The scattering length of the potential (1 + r²)/(1 + r)⁶ in the s wave, bounded by its Born series

In the continuum in three dimensions, H = −∇² + g v(r) (ħ = 1, mass ½), with v(r) = (1 + r²)/(1 + r)⁶. At zero energy and ℓ = 0 the radial function R approaches 1 − a/r. How tightly do N Born terms confine a at g = 100 and g = −10.4, and what changes with v multiplied by 1/(1 + r)²?

Bounds are rounded outwards (lower ones down, upper ones up), as is the limit on the eigenvalues x, but coefficients in formulas go to the nearest. Percentages, except shares of μ, come from the printed numbers.

Expand r R = Σ(−g)ⁿfₙ from the free solution f₀ = y − 1, where y = 1 + r. Later orders are bounded and solve −fₙ₊₁″ = v fₙ with fₙ₊₁(0) = 0. Then a = m₀g − m₁g² + m₂g³ − …, with mₙ = fₙ₊₁(∞).

v f₀ = 1/y³ − 3/y⁴ + 4/y⁵ − 2/y⁶
f₁ = 7/30 − 1/(2y) + 1/(2y²) − 1/(3y³) + 1/(10y⁴)
m₀ = 7/30 ≈ 0.2333333
v f₁ = 7/(30y⁴) − 29/(30y⁵) + 59/(30y⁶) − 7/(3y⁷) + 53/(30y⁸) − 13/(15y⁹) + 1/(5y¹⁰)
f₂ = 13/1575 − 7/(180y²) + 29/(360y³) − 59/(600y⁴) + 7/(90y⁵) − 53/(1260y⁶) + 13/(840y⁷) − 1/(360y⁸)
m₁ = 13/1575 ≈ 0.008253968
v f₂ = 13/(1575y⁴) − 26/(1575y⁵) − 47/(2100y⁶) + 19/(120y⁷) − 607/(1800y⁸) + 98/(225y⁹) − 69/(175y¹⁰) + 643/(2520y¹¹) − 33/(280y¹²) + 23/(630y¹³) − 1/(180y¹⁴)
f₃ = 35339/81081000 − 13/(9450y²) + 13/(9450y³) + 47/(42000y⁴) − 19/(3600y⁵) + 607/(75600y⁶) − 7/(900y⁷) + 23/(4200y⁸) − 643/(226800y⁹) + 3/(2800y¹⁰) − 23/(83160y¹¹) + 1/(28080y¹²)
m₂ = 35339/81081000 ≈ 0.0004358481
m₃ = 131437/5360355000, m₄ ≈ 1.400195×10⁻⁶, m₅ ≈ 8.027122×10⁻⁸, m₆ ≈ 4.606825×10⁻⁹

These are moments of a positive measure μ on the eigenvalues x of the Birman–Schwinger kernel K = √v (−∇²)⁻¹ √v, and a = ∫ g dμ/(1 + gx). Here Tr K = 1/10 = 0.1 and Tr K² = 23/6300 ≈ 0.0036508, which exceeds each x², so 0 < x < 1/16.5. For g > −16.5, Jensen's inequality for dμ shows that (7g/30)/(1 + 26g/735) is below a for repulsion and above it for attraction. For x dμ it gives a ≤ 7g/30 − (13g²/1575)/(1 + 35339g/669240). For (1 − 16.5x)dμ, whose mean is (m₁ − 16.5m₂)/(m₀ − 16.5m₁) = 5221/477360, it gives a ≥ 0.118534g/(1 + 5221g/477360) + 0.114799g/(1 + 2g/33). With m₀m₂ − m₁² = 114319/3405402000, m₀m₃ − m₁m₂ ≈ 2.1239×10⁻⁶ and m₁m₃ − m₂² ≈ 1.2425×10⁻⁸, the two-point Gauss rule sharpens the first formula to (7g/30 + 0.00650859g²)/(1 + 0.0632681g + 0.000370136g²). Decimals are shown rounded, while these formulas, the Born sums and the bounds use unrounded ones. The tables use such rules for N moments, fixing nodes at the ends of the range as needed (Radau, Lobatto), and gaps are relative to a as found by direct integration.

At g = 100 the series diverges, its radius being below m₀/m₁ ≈ 28.27:
N | Born sum | lower | upper | gap
1 | 23.33 | 3.30 | 23.4 | 237%
2 | −59.21 | 5.14 | 11.65 | 77%
3 | 376.6 | 7.28 | 10.20 | 34%
4 | −2075 | 8.01 | 9.34 | 16%
5 | 11930 | 8.15 | 8.63 | 5.6%
6 | −68340 | 8.469 | 8.592 | 1.4%
7 | 392300 | 8.475 | 8.5006 | 0.30%
Direct integration (uncertified) gives 8.4960, so the upper bound has 63% of the slack at N = 4.

At g = −10.4 the sector has no bound state, since 10.4 < 16.5:
N | Born sum | lower | upper | gap
1 | −2.427 | −6.57 | −2.42 | 92%
2 | −3.319 | −4.85 | −3.83 | 23%
3 | −3.810 | −4.63 | −4.40 | 5.1%
4 | −4.097 | −4.560 | −4.5091 | 1.1%
5 | −4.267 | −4.5282 | −4.51838 | 0.22%
6 | −4.368 | −4.51967 | −4.518899 | 0.017%
7 | −4.429 | −4.518952 | −4.51891976 | 0.00071%
Direct integration (uncertified) gives −4.51892034, so the four-term sum misses by 9.3% and the Gauss rule by 0.22%.

With v multiplied by 1/(1 + r)²:
v f₀ = 1/y⁵ − 3/y⁶ + 4/y⁷ − 2/y⁸
f₁ = 2/105 − 1/(12y³) + 3/(20y⁴) − 2/(15y⁵) + 1/(21y⁶)
m₀ = 2/105 ≈ 0.01904762
v f₁ = 2/(105y⁶) − 4/(105y⁷) + 4/(105y⁸) − 1/(12y⁹) + 19/(60y¹⁰) − 3/(5y¹¹) + 43/(70y¹²) − 38/(105y¹³) + 2/(21y¹⁴)
f₂ = 2707/9459450 − 1/(1050y⁴) + 2/(1575y⁵) − 2/(2205y⁶) + 1/(672y⁷) − 19/(4320y⁸) + 1/(150y⁹) − 43/(7700y¹⁰) + 19/(6930y¹¹) − 1/(1638y¹²)
m₁ = 2707/9459450 ≈ 0.0002861689
m₂ = 10547/1974259980, m₃ ≈ 1.031600×10⁻⁷
Now Tr K = 13/420 ≈ 0.030952 and Tr K² = 7697/18918900 ≈ 0.00040684, so 0 < x < 1/49. For g > −49, 0.00659406g/(1 + 0.00485506g) + 0.0124536g/(1 + g/49) ≤ a ≤ 2g/105 − (2707g²/9459450)/(1 + 0.0186682g). At g = 100 that is 0.853 ≤ a ≤ 0.907, around the integrated 0.8769, a gap of 6.2% instead of 34%. The Gauss rule (2g/105 + 0.000132057g²)/(1 + 0.0219569g + 0.0000494087g²) gives a ≥ 0.8741. Numerically, the largest x is 1/51.33 instead of 1/17.42, and its share of μ 73% instead of 55%.